Stability against breakup of a trion on a neutral donor with hole mass 20 and electron mass 1

Five point charges move in continuous three-dimensional space, with H = Σ pᵢ²/2mᵢ + Σᵢ<ⱼ qᵢqⱼ/rᵢⱼ and ħ = 1. Particles 1 to 5 have charges +1, +1, −1, −1, −1 and masses ∞, 20, 1, 1, 1. E is the bottom of the spectrum. No exclusion principle is imposed, as if identical particles were bosons or all had different internal states. Labels such as 13 name groups of particles. Is there a bound state, and by how much?

All bounds are rounded outwards (lower ones down, upper ones up), with T and the required −V rounded up. Percentages come from the printed numbers and, except the first trial function's, are rounded down.

By the HVZ theorem the continuum starts at the lowest breakup into two fragments. A trial energy proves binding only against lower bounds on those. A fragment with no attraction counts as 0, and a pair with attraction −g/r and ν = 1/mᵢ + 1/mⱼ has −g²/(2ν). Triples are bounded below by a verified local energy (Barta) or by their pairs, and quadruples by a splitting into triples or by H₂'s clamped-nuclei curve. Upper bounds come from Gaussians or from their own breakups. Rounded outwards:
13, 14, 15: g = 1, ν = 1, energy −0.5
23, 24, 25: g = 1, ν = 1.05, energy [−0.47620, −0.47619]
123, 124, 125: [−0.56070, −0.55944], at least 11% below its pair 13
134, 135, 145: [−0.53050, −0.52774], at least 5.5% below its pair 13
234, 235, 245: [−0.50382, −0.50125], at least 5.2% below its pair 23
1234, 1235, 1245: [−1.11200, −1.09055]
1345: [−0.75114, −0.52774]
2345: [−0.71545, −0.50125]

The breakups, up to symmetry, are:
fragments | their charges | energy
1234 + 5 | 0, −1 | [−1.11200, −1.09055]
134 + 25 | −1, 0 | [−1.00670, −1.00393]
234 + 15 | −1, 0 | [−1.00382, −1.00125]
123 + 45 | +1, −2 | [−0.56070, −0.55944]
1345 + 2 | −2, +1 | [−0.75114, −0.52774]
2345 + 1 | −2, +1 | [−0.71545, −0.50125]
345 + 12 | −3, +2 | 0
The lowest is 1234 + 5.

A first trial function is exp(−Σ aᵢⱼrᵢⱼ²), with a₁₃ = a₁₄ = a₁₅ = 0.076, a₂₃ = a₂₄ = a₂₅ = 0.070 and the rest zero. Its kinetic energy is (3/2)Σaν ≈ (3/2)(3 × 0.076 × 1 + 3 × 0.070 × 1.05) ≈ 0.673. Each ⟨1/r⟩ is √(8/(πΩ)), where Ω is the pair's resistance in a network of conductances aᵢⱼ: Ω₁₂ = 9.148, Ω₁₃ = Ω₁₄ = Ω₁₅ = 8.952, Ω₂₃ = Ω₂₄ = Ω₂₅ = 9.328, Ω₃₄ = Ω₃₅ = Ω₄₅ = 13.70. The potential energy is 0.5276 − 3 × 0.5333 − 3 × 0.5225 + 3 × 0.4311 ≈ −1.347. The total, about −0.674, is 39% short of −1.11200.

Sums of such Gaussians, symmetrized and with every aᵢⱼ locally optimized as a random search adds terms, under a growing cap on their widths, give in ball arithmetic the upper bounds U. Margins are relative, and rounded down.
Gaussians | U | margin below −1.11200 | below −1.09055 (no proof) | seconds
1 | −0.932 | −16.2% | −14.6% | 0.03
4 | −1.109 | −0.270% | 1.69% | 0.2
12 | −1.164 | 4.67% | 6.73% | 0.9
35 | −1.18041 | 6.15% | 8.23% | 2.8
100 | −1.18408 | 6.48% | 8.57% | 9.4
300 | −1.18464 | 6.53% | 8.62% | 46

U first passes −1.11200 with 12 Gaussians. The system is bound, by at least 0.0726. A separate splitting of H into triples gives E ≥ −2.2304, so the binding energy is at most 1.14.

In the last trial state (⟨1/r⟩ is rounded so as to raise the energy, and ⟨r⟩ is uncertified):
pairs | qᵢqⱼ | ⟨1/r⟩ | ⟨r⟩ | ⟨r⟩ of the pair alone
12 | +1 | 0.63685 | 1.71 | –
13, 14, 15 | −1 | 0.72589 | 2.13 | 1.50
23, 24, 25 | −1 | 0.70473 | 2.17 | 1.58
34, 35, 45 | +1 | 0.42858 | 3.10 | –
Its potential energy is thus V ≤ −2.3692, and its kinetic energy is found to be T ≤ 1.0462/m₂ + 0.37746/m₃ + 0.37746/m₄ + 0.37746/m₅. For other masses the same state, best dilated, gives E ≤ −V²/(4T). That proves binding if it's below each breakup whose fragments don't have opposite charges, since a 1/r tail binds any that do. For a fragment of three or more, lighter particles keep the lower bound, and ones f times as heavy at worst multiply it by f. For example:
change | T | E ≤ | those breakups ≥ | verdict
m₂ × 0.5 | 1.2370 | −1.1344 | −1.1120 (1234 + 5) | bound
m₂ × 0.9 | 1.1906 | −1.1786 | −1.1120 (1234 + 5) | bound
m₂ × 1.1 | 1.1800 | −1.1892 | −1.2232 (1234 + 5) | undecided
m₂ × 2 | 1.1586 | −1.2111 | −2.2240 (1234 + 5) | undecided
m₃ × 0.5 | 1.5622 | −0.8982 | −1.1120 (1234 + 5) | undecided
m₃ × 0.9 | 1.2267 | −1.1439 | −1.1120 (1234 + 5) | bound
m₃ × 1.1 | 1.1504 | −1.2198 | −1.2232 (1234 + 5) | undecided
m₃ × 2 | 0.99596 | −1.4089 | −2.2240 (1234 + 5) | undecided
m₃, m₄ and m₅ × 0.5 | 2.3171 | −0.6056 | −1.1120 (1234 + 5) | undecided
m₃, m₄ and m₅ × 0.9 | 1.3106 | −1.0707 | −1.1120 (1234 + 5) | undecided
m₃, m₄ and m₅ × 1.1 | 1.0818 | −1.2971 | −1.2232 (1234 + 5) | bound
m₃, m₄ and m₅ × 2 | 0.61850 | −2.2688 | −2.2240 (1234 + 5) | bound
At the original masses it's enough that −V ≥ 2.2956 > √(4 × 1.1847 × 1.11200). The repulsions add up to at most 1.923 and can only raise thresholds, so they could all be 3.8% stronger.